Closed-walk bounds for the Γ-matrix Kitaev model on the rutile net, K = (1, 1)

Eight-level systems, each with seven anticommuting Hermitian matrices Γ that square to 1, sit on the infinite rutile net (six- and three-coordinated sites). Its 3D cell has six sites (A1, A2, B1 to B4), and B3(−1,1,0) is B3 shifted by (−1,1,0) cells. Each cell's twelve bonds form two symmetry classes:
class 1, K₁ = 1: A1–B1, A1–B4, A2–B2, A2–B3(−1,1,0) (making three-site paths)
class 2, K₂ = 1: A1–B2, A1–B2(0,0,−1), A1–B3, A1–B3(0,0,−1), A2–B1(−1,0,0), A2–B1(−1,0,1), A2–B4(0,1,0), A2–B4(0,1,1) (making one-dimensional strands)
A site uses a different Γ for each of its bonds in H = Σ K ΓᵢΓⱼ. Bound the ground-state energy per site, e, without assuming a flux sector.

Bounds are rounded outwards (lower ones down, upper ones up), and any percentage after “over” down. Gaps come from the printed bounds.

Kitaev's mapping turns H into free Majorana fermions with conserved bond signs uᵢⱼ = −uⱼᵢ = ±1. For the best signs, e = −⟨|ε|⟩/2, averaged over the eigenvalues ε of Mᵢⱼ = iKuᵢⱼ. Row sums show |ε| ≤ 6. The moments μₙ = ⟨εⁿ⟩ count closed walks, and odd loops cancel against their reverses. Let w₁, w₂ be the mean product of iu around these loops, from −1 (π flux) to 1:
w₁: A1–B2–A1(0,0,1)–B3, two squares a cell
w₂: A1–B1–A2(1,0,0)–B1(0,0,1)–A1(0,0,1)–B2, eight hexagons a cell
With ΣK² = 6 at A1 and 3 at B1,
  μ₂ = 4
  μ₄ = 32 + (8/3)w₁
  μ₆ = 296 + 56w₁ + 16w₂
  μ₈ = 8912/3 + (2672/3)w₁ + 448w₂ + (272/3)v
where −1 ≤ v ≤ 1 averages the 32 further loops a cell that 8 steps can trace.

Per cell, M maps the amplitudes of four B sites onto only two A sites, so 1/3 of the modes are zero in every sector. Leaving those out makes μ₀ = 2/3. Cauchy–Schwarz gives e ≥ −√(μ₀μ₂)/2 ≥ −0.8165. An even polynomial that touches t = |ε| from above at 2 and 3 uses more:
  1116 + 583t² − 32t⁴ + t⁶ − 1500t = (t − 2)²(t − 3)²(31 + 10t + t²) ≥ 0.
Averaging gives 1500⟨|ε|⟩ ≤ 2348 − (88/3)w₁ + 16w₂, which is at most 7180/3, at w₁ = −1 and w₂ = 1. So e ≥ −359/450 > −0.7978.

For a trial sector, take u = 1 along each bond as listed, but −1 on A1–B4, A1–B2 and A2–B1(−1,0,0), repeated in every cell. Then w₁ = −1 and w₂ = 0, and this sector has μ₄ = 88/3 and μ₆ = 240. Hölder's inequality gives e ≤ −√(μ₂³/μ₄)/2 ≤ −0.7385, and polynomials under |ε| of degree 8, 12 and 32 give −0.7858, −0.7904 and −0.7911. An uncertified band sum is −0.7911.

Any even polynomial above |ε| on [0, 6] bounds e from below once every loop is given its worst flux. A linear program picks one of each degree, and Sturm's theorem checks it. The last two columns describe the uncertified optimum, and like the gap they use the loop relations.
degree | loop types | e ≥ | with loop relations | relative gap to −0.7911 | touches at t | w₁, w₂
2 | 0 | −0.8165 | −0.8165 | 3.2% | 2.4 | –
4 | 1 | −0.8088 | −0.8088 | 2.2% | 2.4, 6.0 | −1
6 | 2 | −0.7973 | −0.7921 | 0.13% | 1.8, 3.0 | −1, 0
8 | 7 | −0.7973 | −0.7920 | 0.11% | 1.8, 3.0, 6.0 | −1, 0
10 | 22 | −0.7973 | −0.7918 | 0.088% | 1.7, 2.5, 3.0 | −1, 0
12 | 116 | −0.7973 | −0.7918 | 0.088% | 1.7, 2.4, 3.0 | −1, 0
Loops of types 1 and 2 merge into one of type 2, whose sign is their product. That relation requires −w₁ + 2w₂ ≤ 1. Without the relations, the optimum at degree 6 has w₁ = −1 and w₂ = 1, which makes the left side 3.

The best lower bound is the table's entry for degree 10 with loop relations, from a separate polynomial that isn't printed. So −0.7918 ≤ e ≤ −0.7911. At degree 12 with the loop relations, w₁ ≥ −0.89 would force e ≥ −0.7910, so over 94% of those squares have π flux; and w₂ ≥ 0.06 would force e ≥ −0.7909, so over 47% of those hexagons have π flux; and w₂ ≤ −0.03 would force e ≥ −0.7909, so over 48% of those hexagons have zero flux.